Bottom of the lowest band, from local energies, in a rectangular lattice with plane group p2mg

A particle in the infinite continuum has H = −∇² + V, where

V = C₁ − 0.5 C₂
C₁ = sin x sin y
C₂ = sin x sin 2y

The coordinates are the phases bᵢ·r of the cell's reciprocal basis, so ∇² = ∂x² + 0.75∂y², with energies in units of ħ²b₁²/2m. Reciprocal vectors G = (h, j) have integer entries, and |G|² = h² + 0.75j². Bound the least energy E₀, which is measured from V's mean.

Bounds are rounded outwards (lower ones down, upper ones up). Percentages come from the printed numbers.

Term by term V ≥ −(1×1 + 0.5×1) = −1.5, and subdividing the cell proves V ≥ v = −1.3. To improve on E₀ ≥ −1.3, write H = (∇ + ∇S)†·(∇ + ∇S) + ε, with S real and periodic. Here ε = V + ∇²S − |∇S|² is the local energy of exp(−S). The first term is nonnegative and annihilates exp(−S), so min ε ≤ E₀ ≤ max ε (Barta).

Build S from C₁ and C₂. Each symmetrized wave C below has −∇²C = tC, so its coefficient in ∇Cᵢ·∇Cⱼ is that in CᵢCⱼ times (tᵢ + tⱼ − t)/2.

wave | t | size at most
C₁ | 1.75 | 1
C₂ | 4 | 1
C₃ = cos y | 0.75 | 1
C₄ = cos 2y | 3 | 1
C₅ = cos 2x | 4 | 1
C₆ = cos 2x cos y | 4.75 | 1
C₇ = cos 3y | 6.75 | 1
C₈ = cos 2x cos 2y | 7 | 1
C₉ = cos 2x cos 3y | 10.75 | 1
C₁₀ = cos 4y | 12 | 1
C₁₁ = cos 2x cos 4y | 16 | 1

C₁² = 1/4 − (1/4) C₄ − (1/4) C₅ + (1/4) C₈, so |∇C₁|² = 7/16 − (1/16) C₄ + (1/16) C₅ − (7/16) C₈
C₁C₂ = (1/4) C₃ − (1/4) C₆ − (1/4) C₇ + (1/4) C₉, so ∇C₁·∇C₂ = (5/8) C₃ − (1/8) C₆ + (1/8) C₇ − (5/8) C₉
C₂² = 1/4 − (1/4) C₅ − (1/4) C₁₀ + (1/4) C₁₁, so |∇C₂|² = 1 − (1/2) C₅ + (1/2) C₁₀ − C₁₁

For S = s₁C₁ + s₂C₂, ε has mean −0.4375 s₁² − s₂², and its terms include C₁ times 1 − 1.75 s₁ and C₂ times −0.5 − 4 s₂.

The coefficients 4/7 and −0.125 would make ∇²S cancel V. Tuned for a term-by-term estimate, S = 0.57 C₁ − 0.12 C₂ gives
ε = −0.15654375 + 0.0025 C₁ − 0.02 C₂ + 0.0855 C₃ + 0.02030625 C₄ − 0.01310625 C₅ − 0.0171 C₆ + 0.0171 C₇ + 0.14214375 C₈ − 0.0855 C₉ − 0.0072 C₁₀ + 0.0144 C₁₁.
The waves add up to at most 0.4249 in size, so E₀ ≥ −0.582.

Tuned for the true minimum, S = 0.4 C₁ − 0.12 C₂ gives
ε = −0.0844 + 0.3 C₁ − 0.02 C₂ + 0.06 C₃ + 0.01 C₄ − 0.0028 C₅ − 0.012 C₆ + 0.012 C₇ + 0.07 C₈ − 0.06 C₉ − 0.0072 C₁₀ + 0.0144 C₁₁.
At (π/2, 3π/2), ε ≈ −0.343, and subdivision proves −0.354 ≤ ε ≤ 0.30 everywhere.

Since min ε is concave in S, it can be maximized numerically, and then proved by subdivision. The listed waves join S in order of their terms' sizes in the last ε above. The shortfall is measured from the upper end of −0.1594410 ≤ E₀ ≤ −0.1594409, which Ritz's method and a Schur complement give in 469 fully symmetric functions (the ground state is positive, so it has that symmetry).

waves in S | rounded coefficients of C₁, C₂ | E₀ ≥ | relative shortfall | time
C₁ and C₂ | 0.40, −0.12 | −0.354 | 122% | 27 ms
+ C₃, C₈ | 0.54, −0.096 | −0.230 | 44% | 42 ms
+ C₆, C₉, C₁₁ | 0.55, −0.11 | −0.202 | 27% | 46 ms
+ C₄, C₅, C₇, C₁₀ | 0.55, −0.11 | −0.178 | 12% | 74 ms
+ 11 more from the previous row's ε | 0.57, −0.11 | −0.1607 | 0.79% | 0.2 s
+ 22 more from the previous row's ε | 0.57, −0.11 | −0.159487 | 0.029% | 0.8 s

The dual of the first row minimizes the energy over densities subject only to the uncertainty relation ⟨−∇²⟩ ≥ (49/64) ⟨C₁⟩²/⟨7/16 − (1/16) C₄ + (1/16) C₅ − (7/16) C₈⟩ and those for other mixtures of C₁ and C₂. These means are uncertified:

mean of | relaxed density | ground state
C₁ | −0.41 | −0.28
C₂ | 0.35 | 0.08
−∇² | 0.23 | 0.16

Second-order perturbation theory gives −1²×(1/4)/1.75 − 0.5²×(1/4)/4 ≈ −0.15848, which is provably too high, by about 0.60% of |E₀|.